One qubit and two modes with transverse and longitudinal coupling

With Pauli matrices X, Y, Z and untruncated oscillators a and b, in units of a's quantum,
H = 0.25Z + a†a + b†b + 0.6X(a + a†) + 0.5Z(b + b†).
Bound the ground energy E from below, by sums of squares and by constraints on the ground state's moments.

Bounds are rounded outwards (lower ones down, upper ones up). Gaps and percentages come from the printed numbers, unless stated otherwise.

H is real and commutes with Z(−1)^(a†a). A Ritz state with up to 8 quanta gives E ≤ −0.68723324, which is S ≈ 0.437 below the uncoupled level at −0.250. Dropping the squares A†A with A = 0.6X + a and A†A with A = 0.5Z + b leaves −0.61 + 0.25Z, so E ≥ −0.8600, a gap of 0.40 S.

Any other squares A†A may be dropped too, if what remains acts on the qubit alone. Letting A combine a, a†, b, b† and qubit operators of the same symmetry gives −0.7789, closing 47% of that gap. Further terms in A, the best pair first, with the runners-up in brackets:
iYb and iYb†: −0.7087, 88% closed (in their place, the pair with iYa would reach about −0.7087 and that with Xb −0.7272).
Za and Za†: −0.6934, 96% closed (in their place, the pair with Xb would reach about −0.7032 and that with Xa −0.7064).
Xb and Xb†: −0.6910, 98% closed (in their place, the pair with Xa would reach about −0.6934 and that with iYa −0.6934).

Pruned and rounded, such a certificate is H = R + Σ Qᵢⱼvᵢ†vⱼ, with Q positive semidefinite and given by its lower triangle:
v = (X, iY, a, a†, Za, Za†, iYb, iYb†),
Q = [0.571; −0.141, 0.069; 0.496, −0.214, 0.687; 0.097, −0.013, 0.051, 0.023; 0.128, −0.008, 0.016, 0.051, 0.275; −0.073, 0.015, −0.051, −0.016, −0.051, 0.015; −0.413, −0.032, −0.014, −0.099, −0.014, 0.041, 0.979; −0.087, 0.032, −0.099, −0.014, −0.041, 0.014, 0, 0.021].
Expanding reproduces H's terms with oscillators, for example:
Xa: 0.496 + 0.097 − 0.008 + 0.015 = 0.6
Zb: 0.413 + 0.087 = 0.5
a†a: 0.687 + 0.023 + 0.275 + 0.015 = 1
b†b: 0.979 + 0.021 = 1
b: −0.032 + 0.032 = 0
iYa: −0.128 − 0.073 + 0.214 − 0.013 = 0
a²: 0.051 − 0.051 = 0
Za²: −0.051 + 0.051 = 0
Za†a: 2·0.016 − 2·0.016 = 0
Xab: −0.041 + 0.041 = 0
What remains is R = −0.699, so E ≥ −0.699. This short version closes 93% of the first gap.

Allowing every A that is linear in the oscillators is the same as minimizing ⟨H⟩ over moments of degree 2 with all ⟨A†A⟩ ≥ 0, and gives −0.6910. An eigenstate also has ⟨[H, O]⟩ = 0, which that optimum violates. For example, with shares from unrounded bounds:
[H, Zb] = −0.5 − Zb − 1.2i(Yab + Ya†b) has the mean 0.017. Imposed alone, it closes 4.1% of what is left.
[H, Xa] = −0.6 − Xa + 0.5iYa + i(Yab + Yb†a) has the mean 0.014. Imposed alone, it closes 2.7% of what is left.
[H, iYa] = −0.6Z + 0.5Xa − iYa − 1.2(Za² + Za†a) + Xab + Xb†a has the mean 0.0090. Imposed alone, it closes under 1% of what is left.
A ground state has ⟨O†[H, O]⟩ ≥ 0 as well, since O cannot lower its energy. The cases that limit the fourth moments are
O = a²: ⟨1.2Xa†²a + 2a†²a²⟩ ≤ 0.
O = ab: ⟨0.5Za†b†a + 0.6Xa†b†b + 2a†b†ab⟩ ≤ 0.
O = b²: ⟨Zb†²b + 2b†²b²⟩ ≤ 0.

In the table O runs over the products whose commutator fits the degree, and ⟨Oᵢ†[H, Oⱼ]⟩ is a positive matrix.
constraints | moments | lower bound | gap/S | time
degree 2: squares | 17 | −0.6910 | 0.0086 | 10 ms
and [H, O] | 17 | −0.6899 | 0.0061 | 10 ms
and O†[H, O] | 17 | −0.6899 | 0.0061 | 20 ms
degree 4: squares alone | 75 | −0.6910 | 0.0086 | 50 ms
and O†[H, O] for O = a², ab, b² | 75 | −0.687314 | 1.8e-4 | 40 ms
and [H, O] | 75 | −0.687271 | 8.6e-5 | 40 ms
and O†[H, O] | 75 | −0.68723329 | 1.1e-7 | 80 ms
Squares of degree 4 alone gain nothing, as their quartic terms cannot cancel. The solver's residuals are bounded with the ground state's ‖aᵏψ‖ ≤ 0.6ᵏ and ‖bᵏψ‖ ≤ 0.5ᵏ, which follow from taking those powers for O. Maximizing ⟨H⟩ under the last row's constraints gives E ≤ −0.6872291 with no trial state.

With ⟨H⟩ held below the Ritz bound, the sixth row encloses these moments of the equal mixture of ground states:
moment | first row's optimum (uncertified) | proved
⟨Z⟩ | −0.784 | [−0.7966, −0.7962]
⟨Xa⟩ | −0.361 | [−0.3503, −0.3500]
⟨Zb⟩ | −0.385 | [−0.3807, −0.3804]
⟨a²⟩ | 0.217 | [0.2100, 0.2102]
⟨a†a⟩ | 0.151 | [0.1414, 0.1417]
⟨b†b⟩ | 0.173 | [0.1709, 0.1712]